LiB⁷⁺ at a bond length of 0.2: from a local energy fitted at a few configurations to a proof

An electron moves around two fixed nuclei on the z axis: A, of charge 5, at z = −0.1, and B, of charge 3, at z = 0.1. The boron nucleus is A, not B. The electron's distances are a from A and b from B. E is the ground-state energy. In atomic units, without the constant Coulomb energy between A and B,
  H = −∇²/2 + V, with V = −5/a − 3/b.
A large variational calculation gives E ≈ −25.3246 (computed), and the continuum starts at 0. The task is to prove a lower bound without a basis set.

Use the prolate spheroidal coordinates λ = 5(a + b) and μ = 5(a − b), and let p = λ² − μ², so that λ ≥ 1, −1 ≤ μ ≤ 1 and V = 20μ/p − 80λ/p. The lowest state is unique and has no nodes, so it is a function of λ and μ. With Δ = ∇²,
  |∇λ|² = 100(λ² − 1)/p, |∇μ|² = 100(1 − μ²)/p, ∇λ·∇μ = 0, Δλ = 200λ/p, Δμ = −200μ/p.

The local energy of φ = exp(−S) is
  W = Hφ/φ = V + ΔS/2 − |∇S|²/2.
For any state ψ of this form, integration by parts gives ⟨ψ|H − W|ψ⟩ = ∫|∇ψ − ψ∇φ/φ|²/2 ≥ 0, so E ≥ inf W (Barta's inequality). Here S must be finite inside the region. It may have cusps, but no kink across a surface, which would add a delta function to W. It is easy to choose the coefficients that maximize the lowest W on a sample of configurations, but that proves nothing, since the optimum tends to push W down wherever it is not sampled. So minimize W numerically to find a counterexample, a simple configuration where W is lower, add it to the sample, and optimize again. The coefficients are rounded one at a time, optimizing the rest again. Rounding can lower W a little. The final bound is a round number just below inf W, and its gap to E comes from the printed numbers. Where W can diverge, the constraint is that its leading coefficient is not negative. Limits are for ε → 0⁺.

Take S = αλ + βμ + γμ² + δ ln(1 + λ), for which
  W = 100γ(1 − μ²)/p + 20(5α − 4)λ/p + 20(1 − 5β)μ/p − 200γμ²/p + 100δλ/(p(1 + λ)) − 50δ(λ² − 1)/(p(1 + λ)²) − 50(α + δ/(1 + λ))²(λ² − 1)/p − 50(1 − μ²)(β + 2γμ)²/p.
The last two terms of S were picked by scanning about 25 simple ones, with constants sized from the variational wave function. That scan already optimized S over all configurations, and proved E ≥ −25.58 with
  S = 0.715λ + 0.2138μ − 0.08μ² − 0.121 ln(1 + λ).
Here the coefficients are found again from a sample, and the known optimum's gap to E sets how finely to round, and when to stop.

Begin with a sample of typical configurations, drawn at random from the variational wave function and moved to the nearest points of a coarse grid:
  λ = 2, μ = −0.5 (0.15 from A): W = −40α² − 80αδ/3 − 10β² + 20βγ − 10γ² − 40δ²/9 + 160α/3 + 40β/3 + 20γ/3 + 40δ/3 − 136/3
  λ = 1.4, μ = 0.5 (0.090 from B): W ≈ −59.65 + 81.87α − 29.24β + 14.62γ + 29.24δ − (5.298α + 2.208δ)² − (4.683β + 4.683γ)²
  λ = 1, μ = 0 (between A and B, in the midplane): W = −50β² + 100α + 100γ + 50δ − 80
  λ = 2, μ = 1 (on the axis, 0.10 from B): W ≈ −46.67 + 66.67α − 33.33β − 66.67γ + 16.67δ − (7.071α + 2.357δ)²
  λ = 1.4, μ = 0 (in the midplane): W ≈ −57.14 + 71.43α + 51.02γ + 25.51δ − (4.949α + 2.062δ)² − (5.051β)²

Round 1. The best coefficients for the sample are about δ = −3.3, γ = 0.18, β = −0.1385 and α = 2.0918, and the lowest W in it is then −18.78. That is above the computed E, so W must be lower somewhere else.
A counterexample is λ = 1, μ = ε − 1 (at A), where
  εW → 50α + 50β − 100γ + 25δ − 50.
With these coefficients that is −53, so W → −∞. Add it to the sample.

Round 2. The best coefficients for the sample are about δ = −2, γ = −0.0633, β = 0.205 and α = 1.6686, and the lowest W in it is then −21.57. That is above the computed E, so W must be lower somewhere else.
A counterexample is λ = 1, μ = 1 − ε (at B), where
  εW → 50α − 50β − 100γ + 25δ − 30.
With these coefficients that is −0.49, so W → −∞. Add it to the sample.

Round 3. The best coefficients for the sample are about δ = −2, γ = −0.0655, β = 0.2 and α = 1.669, and the lowest W in it is then −21.65. That is above the computed E, so W must be lower somewhere else.
A counterexample is λ = 1/ε + 1, μ = 0 (far away, in the midplane), where
  W → −50α².
With these coefficients that is −139. Add it to the sample.

Round 4. The best coefficients for the sample are about δ = −0.14, γ = −0.079, β = 0.2028 and α = 0.7148, and the lowest W in it is then −25.55.
A counterexample is λ = 1, μ = −0.8 (between A and B, 0.020 from A), where
  W = −50β² + 160βγ − 128γ² + 2500α/9 + 2000β/9 − 2300γ/9 + 1250δ/9 − 800/3.
With these coefficients that is −27.72. Add it to the sample.

Round 5. The best coefficients for the sample are about δ = −0.13, γ = −0.082, β = 0.2138 and α = 0.7148, and the lowest W in it is then −25.55.
A counterexample is λ = 1, μ = −0.5 (between A and B, 0.050 from A), where
  W = −50β² + 100βγ − 50γ² + 400α/3 + 200β/3 + 100γ/3 + 200δ/3 − 120.
With these coefficients that is −26.21. Add it to the sample.

Round 6. The best coefficients for the sample are about δ = −0.1226, γ = −0.084, β = 0.2216 and α = 0.7149, and the lowest W in it is then −25.55.
A counterexample is λ = 1, μ = −0.3 (between A and B, 0.070 from A), where
  W ≈ −94.51 + 109.9α + 32.97β + 80.22γ + 54.95δ − (7.071β − 4.243γ)².
With these coefficients that is −25.81. Add it to the sample.

Round 7. The best coefficients for the sample are about δ = −0.122, γ = −0.081, β = 0.2157 and α = 0.715, and the lowest W in it is then −25.56.
A counterexample is λ = 1.2, μ = −0.4 (0.080 from A), where
  W ≈ −81.25 + 93.75α + 31.25β + 40.63γ + 39.06δ − (4.146α + 1.884δ)² − (5.728β − 4.583γ)².
With these coefficients that is −25.59. Add it to the sample.

Round 8. The best coefficients for the sample are about δ = −0.122, γ = −0.08, β = 0.2138 and α = 0.715, and the lowest W in it is then −25.56.
No configuration is much lower now. With S = 0.715λ + 0.2138μ − 0.08μ² − 0.122 ln(1 + λ), the inequality W ≥ −25.58, with its denominators cleared, was verified rigorously for all configurations by Bernstein subdivision. That proves E ≥ −25.58, which leaves a gap of 0.26 to the computed E. This bound is the same as the one that the scan had already proved. Without rounding, the lowest W in the sample could reach −25.56 (computed). So no coefficients can give more than about that, and the rest of the gap needs more terms.